Limits on short-range order in an alloy on the honeycomb lattice

The infinite honeycomb lattice consists of the integer points (x, y) with x − y not divisible by 3, with metric R² = x² + xy + y². A fraction θ of the sites hold solute atoms (n = 1), and the rest host atoms (n = 0). Each symmetry class of pairs has a mean P = ⟨nᵢnⱼ⟩ and a Warren–Cowley parameter α = (P − θ²)/(θ − θ²).

class | R² | example | pairs per site
1 | 1 | (1,0) to (0,1) | 3/2
2 | 3 | (2,0) to (0,1) | 3
3 | 4 | (−1,0) to (1,0) | 3/2
4 | 7 | (−2,0) to (0,1) | 3

Bound α₄ from both sides, over all arrangements with (θ, α₁, α₂, α₃) = (1/3, −0.5, 0.6, −0.4), (1/6, 0.1, −0.2, −0.2), (1/6, −0.2, 0.25, −0.1) or (1/2, 0.05, −0.05, 0.5).

An inequality that holds in every state of a small cluster can be averaged over all the cluster's symmetry images. That makes it a linear constraint on the moments (θ, P₁, P₂, P₃, P₄) in any configuration, periodic or not. Below, a, b, c, … are the values on a cluster's sites, in order, and brackets give the classes of their pairs. Coexisting domains of periodic structures attain any weighted mean of their moments.

For (1/3, −0.5, 0.6, −0.4), P = (1 + 2α)/9.
Trivially P₁ ≥ 0, so α₁ ≥ −1/2. Let I be the pure host, with moments (0, 0, 0, 0, 0). Let II be solute atoms only at (2,−8), (2,−5), (5,−5), (3,−4), (−1,−3), (4,−3), (0,−2), (6,−2), (−2,−1), (1,−1), (−8,0), (−4,0), (−1,0), (2,0), (7,0), (10,0), (−3,1), (0,1), (8,1), (11,1), (−5,2), (−2,2), (4,2), (−4,3), (1,3), (5,3), (−1,4), (3,4), (−3,5), (0,5), (4,5), (−2,6), (2,6), (1,8), (0,10), (1,11), with periods (7,7), (−7,14) (98-site 7×7 cell), with moments (18/49, 0, 25/98, 0, 5/49). The mixture (5/54) I + (49/54) II attains it.
On the pair a (1,0), b (0,1) [in class 1], L₁ = ⟨a(1−b)⟩ = θ − P₁ ≥ 0.
P₁ = θ − L₁ ≤ 1/3, so α₁ ≤ 1. Let III be the pure solute, with moments (1, 1, 1, 1, 1). The mixture (2/3) I + (1/3) III attains it.

Now fix α₁ = −0.5, so that P₁ = 0.
On the centred triangle a (1,−1), b (1,0), c (2,0), d (0,1) [ab, bc, bd in class 1; ac, ad, cd in 2], the integer N = a+b+c+d has ⟨N⟩ = 4θ and ⟨N²⟩ = 4θ + 6P₁ + 6P₂, so (N−1)(N−2) ≥ 0 gives L₂ = 1 − 4θ + 3P₁ + 3P₂ ≥ 0.
P₂ = (4θ + L₂ − 1 − 3P₁)/3 ≥ 1/9, so α₂ ≥ 0. Let IV be solute atoms only where 4x − y ≡ 1, 11 mod 12 (8-site cell), with moments (1/4, 0, 0, 1/6, 1/12). Let V be solute atoms only where 2x − 5y ≡ 1, 2, 5, 13, 16, 17 mod 24 (16-site cell), with moments (3/8, 0, 1/6, 1/6, 1/6). The mixture (1/3) IV + (2/3) V attains it.
On (2,0), (0,1) [in class 2], L₃ = ⟨b(1−a)⟩ = θ − P₂ ≥ 0.
P₂ = θ − L₃ ≤ 1/3, so α₂ ≤ 1. Let VI be solute atoms only where x − y ≡ 1 mod 3 (2-site cell), with moments (1/2, 0, 1/2, 0, 0). The mixture (1/3) I + (2/3) VI attains it.

Now fix α₂ = 0.6, so that P₁ = 0 and P₂ = 11/45.
Trivially P₃ ≥ 0, so α₃ ≥ −1/2. The mixture (61/495) I + (392/495) II + (14/165) VI attains it.
On (−1,0), (1,0), (0,1) [bc in 1; ac in 2; ab in 3], (b+c−a)(b+c−a−1) ≥ 0 gives L₄ = θ + P₁ − P₂ − P₃ ≥ 0.
P₃ = θ + P₁ − P₂ − L₄ ≤ 4/45, so α₃ ≤ −1/10. Let VII be solute atoms only at (0,1), (2,1), with periods (2,2), (−2,4) (8-site 2×2 cell), with moments (1/4, 0, 0, 1/4, 0). The mixture (7/45) I + (16/45) VII + (22/45) VI attains it.

Now fix α₃ = −0.4, so that P₁ = 0, P₂ = 11/45 and P₃ = 1/45.
Trivially P₄ ≥ 0, so α₄ ≥ −1/2. Let VIII be solute atoms only at (0,1), with periods (3,0), (0,3) (6-site √3×√3 cell), with moments (1/6, 0, 0, 0, 0). The mixture (1/45) I + (2/5) VIII + (4/45) VII + (22/45) VI attains it.
On (0,−1), (1,0), (2,0) [bc in 1; ab in 2; ac in 4], (b+c−a)(b+c−a−1) ≥ 0 gives L₅ = θ + P₁ − P₂ − P₄ ≥ 0.
P₄ = θ + P₁ − P₂ − L₅ ≤ 4/45, so α₄ ≤ −1/10. Let IX be solute atoms only where x − y ≡ 1, 5 mod 9 (6-site cell), with moments (1/3, 0, 1/9, 1/9, 2/9). The mixture (16/99) I + (1/5) IX + (196/495) II + (8/33) VI only reaches −13/110. These bounds on α₄ span 27% of a lone pair's range, −1/2 to 1. They rule out α₄ = 0.

For (1/6, 0.1, −0.2, −0.2), P = (1 + 5α)/36, so P₁ = 1/24, P₂ = 0 and P₃ = 0.
Trivially P₄ ≥ 0, so α₄ ≥ −1/5. Let X be solute atoms only at (1,0), (4,0), (5,0), (0,1), (0,4), (0,5), with periods (4,4), (−4,8) (32-site 4×4 cell), with moments (3/16, 1/16, 0, 0, 0). The mixture (1/12) I + (1/4) VIII + (2/3) X attains it.
On a (0,−1), b (1,0), c (2,0), d (−1,1) [bc in 1; ab, ad, bd in 2; ac, cd in 4], N = a+b−c+d has ⟨N⟩ = 2θ and ⟨N²⟩ = 4θ − 2P₁ + 6P₂ − 4P₄, so N(N−1) ≥ 0 gives L₆ = θ − P₁ + 3P₂ − 2P₄ ≥ 0.
P₄ = (θ − P₁ + 3P₂ − L₆)/2 ≤ 1/16, so α₄ ≤ 1/4. Let XI be solute atoms only where 4x − y ≡ 1, 8 mod 18 (12-site cell), with moments (1/6, 0, 0, 0, 1/12). Let XII be solute atoms only at (1,0), (0,1), with periods (2,2), (−2,4) (8-site 2×2 cell), with moments (1/4, 1/12, 0, 0, 1/12). The mixture (1/4) I + (1/4) XI + (1/2) XII attains it. These bounds on α₄ span 38% of a lone pair's range, −1/5 to 1.

For (1/6, −0.2, 0.25, −0.1), P = (1 + 5α)/36, so P₁ = 0, P₂ = 1/16 and P₃ = 1/72.
Trivially P₄ ≥ 0, so α₄ ≥ −1/5. The mixture (5/18) I + (13/24) VIII + (1/18) VII + (1/8) VI attains it.
On a (2,−2), b (0,−1), c (1,−1), d (−1,0), e (1,0), f (2,0), g (−1,1), k (0,1), l (2,1), m (0,2), add these lines, whose means follow the arrows:
  3f + 2(a + e) + m → 8θ
  3(bd + dg) + 2gk + bc → 9P₁
  3bg + 2dk + cd − (cf + gm) − 2(ab + ae + eg + el + fk) → −6P₂
  2(af + bk) + cg + fm → 6P₃
  −(cm + dm) − 2(ad + ak) − 3(bf + fg) → −12P₄
  2(al + gl) − bm − 3df → 0, in a further class 5, with R² = 9
Over 2¹⁰ states the least sum is 0, so L₇ = 8θ + 9P₁ − 6P₂ + 6P₃ − 12P₄ ≥ 0.
P₄ = (8θ + 9P₁ − 6P₂ + 6P₃ − L₇)/12 ≤ 25/288, so α₄ ≤ 17/40. Let XIII be solute atoms only where 2x + 7y ≡ 1, 2, 10, 13, 26, 29 mod 36 (24-site cell), with moments (1/4, 0, 1/12, 0, 1/8). The mixture (187/468) I + (11/26) XIII + (1/8) IX + (49/936) II only reaches 109/260. These bounds on α₄ span 52% of a lone pair's range, −1/5 to 1.

For (1/2, 0.05, −0.05, 0.5), P = (1 + α)/4, so P₁ = 21/80, P₂ = 19/80 and P₃ = 3/8.
On a (3,−2), b (0,−1), c (1,−1), d (3,−1), e (1,0), f (2,0), g (4,0), k (−1,1), l (0,1), m (2,1), o (3,1), p (−2,2), r (0,2), s (1,2), t (−1,3), u (1,3), v (2,3), w (−1,4), add:
  2(c + d + k + o + t + u) + e + f + l + m + r + s − (a + b + g + p + v + w) → 12θ
  ce + df + kl + mo + rt + su − 2(ad + bc + ef + el + fm + go + kp + lr + ms + rs + tw + uv) → −18P₁
  2(ac + bk + dg + ov + pt + uw) + em + er + fl + fs + ls + mr − (af + be + cl + de + fo + gm + kr + lp + mu + rw + st + sv) − 3(cf + dm + ek + lt + os + ru) → −12P₂
  −2(es + fr + lm) − 4(cd + ck + do + kt + ou + tu) → −30P₃
  4(cm + ds + et + fk + lu + or) + 2(am + bf + cr + dl + eo + ep + fu + gs + ks + lw + mt + rv) → 48P₄
  2(ao + bd + cp + gu + kw + tv) − 2(cs + dr + eu + ft + km + lo) → 0, in class 5
  co + ct + dk + du + ku + ot − (as + bm + ew + fp + gr + lv) → 0, in a further class 6, with R² = 12
  ar + bs + ev + fw + gl + mp − (ak + bt + cg + dv + ow + pu) → 0, in a further class 7, with R² = 13
Over 2¹⁸ states the least sum is −6, so L₈ = 1 + 2θ − 3P₁ − 2P₂ − 5P₃ + 8P₄ ≥ 0.
P₄ = (3P₁ + 2P₂ + 5P₃ + L₈ − 1 − 2θ)/8 ≥ 91/640, so α₄ ≥ −69/160. Let XIV be solute atoms only where x − y ≡ 1, 8 mod 9 (6-site cell), with moments (1/3, 1/9, 1/9, 2/9, 0). Let XV be solute atoms only where x + y ≡ 0 mod 2 (4-site cell), with moments (1/2, 1/6, 1/6, 1/2, 1/6). Let XVI be solute atoms only at (0,−1), (1,−1), (−1,0), (1,0), (4,0), (−1,1), (0,1), (2,1), (0,5), with periods (3,3), (−3,6) (18-site 3×3 cell), with moments (1/2, 2/9, 5/18, 1/3, 1/9). Let XVII be solute atoms only where x − y ≡ 1, 2, 4, 11 mod 12 (8-site cell), with moments (1/2, 1/3, 1/3, 1/3, 1/6). Let XVIII be host atoms only at (0,−1), (1,−1), (−1,0), (1,0), (4,0), (5,0), (−1,1), (0,1), with periods (3,3), (−3,6) (18-site 3×3 cell), with moments (5/9, 10/27, 8/27, 10/27, 5/27). The mixture (57/400) XIV + (1/4) XV + (3/25) XVI + (3/50) XVII + (171/400) XVIII only reaches −127/300.
On a (1,−1), b (1,0), c (2,0), d (−1,1), e (0,2) [ab, bc in 1; ac, bd, be, de in 2; ad, ce in 3; ae, cd in 4], N = b+d+e−a−c has ⟨N⟩ = θ and ⟨N²⟩ = 5θ − 4P₁ + 8P₂ − 4P₃ − 4P₄, so N(N−1) ≥ 0 gives L₉ = θ − P₁ + 2P₂ − P₃ − P₄ ≥ 0.
P₄ = θ − P₁ + 2P₂ − P₃ − L₉ ≤ 27/80, so α₄ ≤ 7/20. Let XIX be solute atoms only where y ≡ 0 mod 3 (6-site √3×√3 cell), with moments (1/3, 1/9, 0, 1/9, 1/9). Let XX be solute atoms only where 4x − y ≡ 1, 2, 4, 11 mod 12 (8-site cell), with moments (1/2, 1/6, 1/6, 1/3, 1/3). The mixture (11/160) I + (9/40) XIX + (9/20) XX + (9/80) XV + (23/160) III attains it. These bounds on α₄ span 39% of a lone pair's range, −1 to 1.

The searches whose results were kept took 2 s.